A lower bound from overlapping impurity models for the cation of o-xylylene in the Hubbard model

The neutral parent is C₈H₈, with the SMILES C=C1C=CC=CC1=C. Its eight carbons, numbered in that order, have one π orbital each, and the eight bonds are 1–2–…–8 and 2–7. The Hamiltonian is H = −t Σ hᵢⱼ + U Σ nᵢ↑nᵢ↓, where hᵢⱼ = Σσ (c†ᵢσ cⱼσ + h.c.) hops along a bond. Here t = 1 and U = 1, so energies are in units of t.

We bound E₀, the lowest energy of this finite lattice model with seven π electrons, by writing H as small impurity models plus free electrons.

Bounds are rounded outwards (lower ones down, upper ones up). Gaps and their percentages come from the printed numbers.

The Hückel levels are ±2.194, ±1.295, ±1.194 and ±0.295, so seven free electrons leave an open shell, with one in the orbital at −0.295. The best determinant found gives −8.172 and a Lanczos vector of spin 1/2 over 3920 determinants gives E₀ ≤ −8.292. The difference, 0.120, serves as the correlation energy.

Let P be the spin-summed density matrix of free electrons at a temperature τ. For τ = 0.1, the best of seven tried for single atoms, the chemical potential is −0.30 and the occupations, each rounded from its full value, are over 1.99 (×3), 0.99, 0.01 and under 0.01 (×3). In P, atom i is tied to just one other orbital, its bath fᵢ ∝ Σ Pᵢⱼcⱼ over j ≠ i. Since n↑n↓ = 0.5(n − 1)² + 0.5(n − 1), we take from H, for each atom, the two-orbital piece 0.5(nᵢ − 1)² − vΣσ(c†ᵢσfᵢσ + h.c.) + a(nᵢ − 1) + b(Σσ f†ᵢσfᵢσ − 1), with fᵢ normalized. What remains has no interaction, and the lowest energies of all the parts add up to a lower bound, although the fᵢ overlap. A piece's lowest energy is taken over all electron numbers. Below, fᵢ is row i of 100P, rounded and without its smallest entries, for the first of the equivalent atoms; v, a and b are tuned; and the slack is the piece's mean in the symmetry-averaged trial state less its bound.

atoms | fᵢ ∝ | v | a | b | energy ≥ | slack
1, 8 | 69c₂ − 24c₈ + 18c₃ − 16c₄ − 14c₅ + 9c₇ − 3c₆ | 0.15 | 0.39 | 0.09 | −0.1703 | 0.055
2, 7 | 69c₁ + 53c₃ + 41c₇ − 19c₅ + 9c₈ − 5c₆ + 4c₄ | 0.58 | 0.03 | −0.09 | −0.9406 | 0.028
3, 6 | 69c₄ + 53c₂ − 27c₆ + 18c₁ + 9c₅ − 5c₇ − 3c₈ | 0.27 | 0.33 | 0.16 | −0.3551 | 0.053
4, 5 | 69c₃ + 60c₅ − 19c₇ − 16c₁ − 14c₈ + 9c₆ + 4c₂ | 0.36 | 0.16 | 0.01 | −0.5197 | 0.040

The 8 pieces add up to at least −3.9714. H's one-body matrix less theirs has eigenvalues e = −1.515, −0.796, −0.616, −0.539, −0.535, 0.239, 0.392 and 1.211, and the remainder is Σ e(n − 1) over those orbitals, plus (U/2)(7 − 8) = −0.5. With 7 electrons Σ e(n − 1) is at least −4.234, so E₀ ≥ −0.5 − 4.234 − 3.9714 = −8.7054. The 8 pieces' slacks add up to 0.352, which is 85% of the 0.4134 between this and the upper bound.

With P unrounded, τ sets how far the baths reach. A piece can also be a bond with its baths (orthogonalized to it and each other), any one-body terms and tuned shares of U. Each bound is found and verified in about 0.1 s for atoms and 1.5 s for bonds, and gaps are shares of the correlation energy.

τ | neighbours' share of Σ Pᵢⱼ², i ≠ j | E₀ ≥ from 8 atoms | gap | E₀ ≥ from 8 bonds | gap
0.1 | 88% | −8.704 | 343% | −8.424 | 110%
0.2 | 89% | −8.715 | 353% | −8.421 | 108%
0.3 | 91% | −8.725 | 361% | −8.417 | 104%
0.5 | 95% | −8.741 | 374% | −8.426 | 112%
0.7 | 97% | −8.773 | 401% | −8.438 | 122%
1 | 99% | −8.813 | 434% | −8.453 | 134%
2 | 99.8% | −8.858 | 472% | −8.479 | 156%

At τ = 0.3, the 10 connected triples with their baths (up to six orbitals, 29 s) give E₀ ≥ −8.341, a gap of 41%. Without baths, the bounds and gaps are −9.660 (1140%) for atoms, −9.196 (753%) for bonds, −8.831 (449%) for triples and −8.534 (202%) for connected sets of four. At best, −8.341 ≤ E₀ ≤ −8.292. At other U, the best of those temperatures give:

U | best determinant | E₀ ≤ | τ | E₀ ≥ from atoms | gap | τ | E₀ ≥ from bonds | gap
0.5 | −8.9120 | −8.9423 | 0.1 | −9.1685 | 747% | 0.1 | −8.9911 | 161%
2 | −6.726 | −7.184 | 0.5 | −7.947 | 167% | 0.5 | −7.474 | 63%
4 | −4.524 | −5.646 | 0.7 | −6.952 | 116% | 1 | −6.190 | 48%
8 | −3.007 | −4.172 | 1 | −6.113 | 167% | 1 | −5.010 | 72%